26 free fermions in a polyomino of 13 squares

· · · · A ·
· · B · C D
· · E F G ·
· · H I J ·
K L M · · ·

A to M are unit squares. Spinless fermions fill the lowest 26 levels λₙ of the continuum −∇² in their union, which has hard walls. Bound each level and the total energy. Which level is sin πx sin πy?

Bounds are rounded outwards (lower ones down, upper ones up). Gaps and percentages come from the printed bounds.

With area 13, the Li–Yau bound on the sum is 2π×26²/13 ≥ 326.7. Cutting the region into rectangles, and freeing each side that isn't entirely wall, lowers every level. A rectangle's levels are π² times the sum of (half-waves/length)² along x and y:

piece | size | hard on | levels/π²
AC | 1×2 | left, top | (1/2)² + (1/4)² = 5/16; (1/2)² + (3/4)² = 13/16; (1/2)² + (5/4)² = 29/16; (3/2)² + (1/4)² = 37/16; too high: (3/2)² + (3/4)² = 45/16
B | 1×1 | left, right, top | 1 + (1/2)² = 5/4; too high: 1 + (3/2)² = 13/4
D | 1×1 | right, bottom, top | (1/2)² + 1 = 5/4; too high: (3/2)² + 1 = 13/4
EFGHIJ | 3×2 | left, right | (1/3)² + 0 = 1/9; (1/3)² + (1/2)² = 13/36; (2/3)² + 0 = 4/9; (2/3)² + (1/2)² = 25/36; 1 + 0 = 1; (1/3)² + 1 = 10/9; 1 + (1/2)² = 5/4; (2/3)² + 1 = 13/9; (4/3)² + 0 = 16/9; 1 + 1 = 2; (4/3)² + (1/2)² = 73/36; (1/3)² + (3/2)² = 85/36; (2/3)² + (3/2)² = 97/36; (4/3)² + 1 = 25/9; (5/3)² + 0 = 25/9; too high: (5/3)² + (1/2)² = 109/36
KL | 2×1 | left, bottom, top | (1/4)² + 1 = 17/16; (3/4)² + 1 = 25/16; (5/4)² + 1 = 41/16; too high: (1/4)² + 2² = 65/16
M | 1×1 | right, bottom | (1/2)² + (1/2)² = 1/2; (1/2)² + (3/2)² = 5/2; (3/2)² + (1/2)² = 5/2; too high: (3/2)² + (3/2)² = 9/2

Hard partitions raise every level:

piece | size | levels/π²
A, B | 1×1 | 1 + 1 = 2; too high: 1 + 2² = 5
CD | 2×1 | (1/2)² + 1 = 5/4; 1 + 1 = 2; (3/2)² + 1 = 13/4; too high: (1/2)² + 2² = 17/4
EFGHIJ | 3×2 | (1/3)² + (1/2)² = 13/36; (2/3)² + (1/2)² = 25/36; (1/3)² + 1 = 10/9; 1 + (1/2)² = 5/4; (2/3)² + 1 = 13/9; 1 + 1 = 2; (4/3)² + (1/2)² = 73/36; (1/3)² + (3/2)² = 85/36; (2/3)² + (3/2)² = 97/36; (4/3)² + 1 = 25/9; (5/3)² + (1/2)² = 109/36; 1 + (3/2)² = 13/4; (5/3)² + 1 = 34/9; (4/3)² + (3/2)² = 145/36; (1/3)² + 2² = 37/9; too high: 2² + (1/2)² = 17/4
KLM | 3×1 | (1/3)² + 1 = 10/9; (2/3)² + 1 = 13/9; 1 + 1 = 2; (4/3)² + 1 = 25/9; (5/3)² + 1 = 34/9; (1/3)² + 2² = 37/9; too high: (2/3)² + 2² = 40/9

Crouzeix–Raviart levels μₙ on triangles of diameter at most h give 1/λₙ ≤ 1/μₙ + (0.1893h)² (Liu). This proves λ₂₉ ≥ 39.5, which lets the Lehmann–Goerisch method turn 28 piecewise polynomial Ritz functions into lower bounds. Level by level, there are four lower bounds and two upper ones:

n | ≥ cut | ≥ enclosing 6×5 box | ≥ Liu | ≥ Lehmann | ≤ Ritz | ≤ partitioned
1 | 1.09 | 0.66 | 3.31 | 3.3260 | 3.3261 | 3.57
2 | 3.08 | 1.49 | 6.07 | 6.1094 | 6.1096 | 6.86
3 | 3.56 | 1.85 | 8.03 | 8.1301 | 8.1303 | 10.97
4 | 4.38 | 2.67 | 8.71 | 8.8118 | 8.8119 | 10.97
5 | 4.93 | 2.86 | 10.17 | 10.2588 | 10.2589 | 12.34
6 | 6.85 | 3.82 | 11.52 | 11.5979 | 11.5981 | 12.34
7 | 8.01 | 4.04 | 11.73 | 11.8093 | 11.8094 | 14.26
8 | 9.86 | 4.64 | 13.02 | 13.1093 | 13.1094 | 14.26
9 | 10.48 | 4.78 | 14.62 | 14.7282 | 14.7283 | 19.74
10 | 10.96 | 5.96 | 15.13 | 15.2365 | 15.2366 | 19.74
11 | 12.33 | 6.02 | 16.50 | 16.6223 | 16.6224 | 19.74
12 | 12.33 | 6.59 | 18.02 | 18.1501 | 18.1502 | 19.74
13 | 12.33 | 7.24 | 19.60 | 19.7392 | 19.7393 | 19.74
14 | 14.25 | 7.41 | 19.72 | 19.9020 | 19.9021 | 20.02
15 | 15.42 | 7.93 | 21.28 | 21.5198 | 21.5199 | 23.31
16 | 17.54 | 8.43 | 22.42 | 22.6567 | 22.6569 | 26.60
17 | 17.88 | 8.78 | 24.74 | 25.0233 | 25.0235 | 27.42
18 | 19.73 | 10.14 | 26.55 | 26.8552 | 26.8556 | 27.42
19 | 20.01 | 10.26 | 26.63 | 26.9275 | 26.9279 | 29.89
20 | 22.82 | 10.40 | 28.57 | 28.9560 | 28.9564 | 32.08
21 | 23.30 | 10.70 | 29.01 | 29.4345 | 29.4349 | 32.08
22 | 24.67 | 10.96 | 30.08 | 30.5054 | 30.5059 | 37.29
23 | 24.67 | 11.44 | 30.46 | 30.8868 | 30.8876 | 37.29
24 | 25.29 | 12.33 | 33.62 | 34.2298 | 34.2318 | 39.76
25 | 26.59 | 13.17 | 35.06 | 35.5933 | 35.5971 | 40.58
26 | 27.41 | 13.42 | 35.90 | 36.4649 | 36.4703 | 40.58

Below, bracketing sums the cut and partitioned columns, and the finer Liu row and the last row sum theirs. The other rows are separate runs. Rows with a polynomial degree use Lehmann–Goerisch and Ritz, on meshes that are plain or graded towards the re-entrant corners. Liu's totals are compared with the last upper bound.

method | size | total ≥ | total ≤ | gap/upper | time
bracketing | 6 and 5 pieces | 379 | 599 | 37% | –
Liu, h = 0.35 | 576 edges | 450.6 | – | 14% | 70 ms
Liu, h = 0.088 | 9792 edges | 520.4 | – | 1.2% | 2.7 s
degree 2 | 161 functions | no bound, as Ritz value 28 is 42.27 | 559.1 | – | 30 ms
degree 3 | 397 functions | 487 | 530 | 8.1% | 80 ms
degree 3, graded | 1009 functions | 507 | 528 | 4.0% | 0.2 s
degree 5, graded | 4661 functions | 526.584 | 526.601 | 0.0032% | 0.5 s

The function sin πx sin πy vanishes on every grid line, so 2π² = 19.739… is an exact level. Only the enclosure of λ₁₃ contains it, so it is that level, and simple. It has 13 nodal domains, which is all that Courant's theorem allows.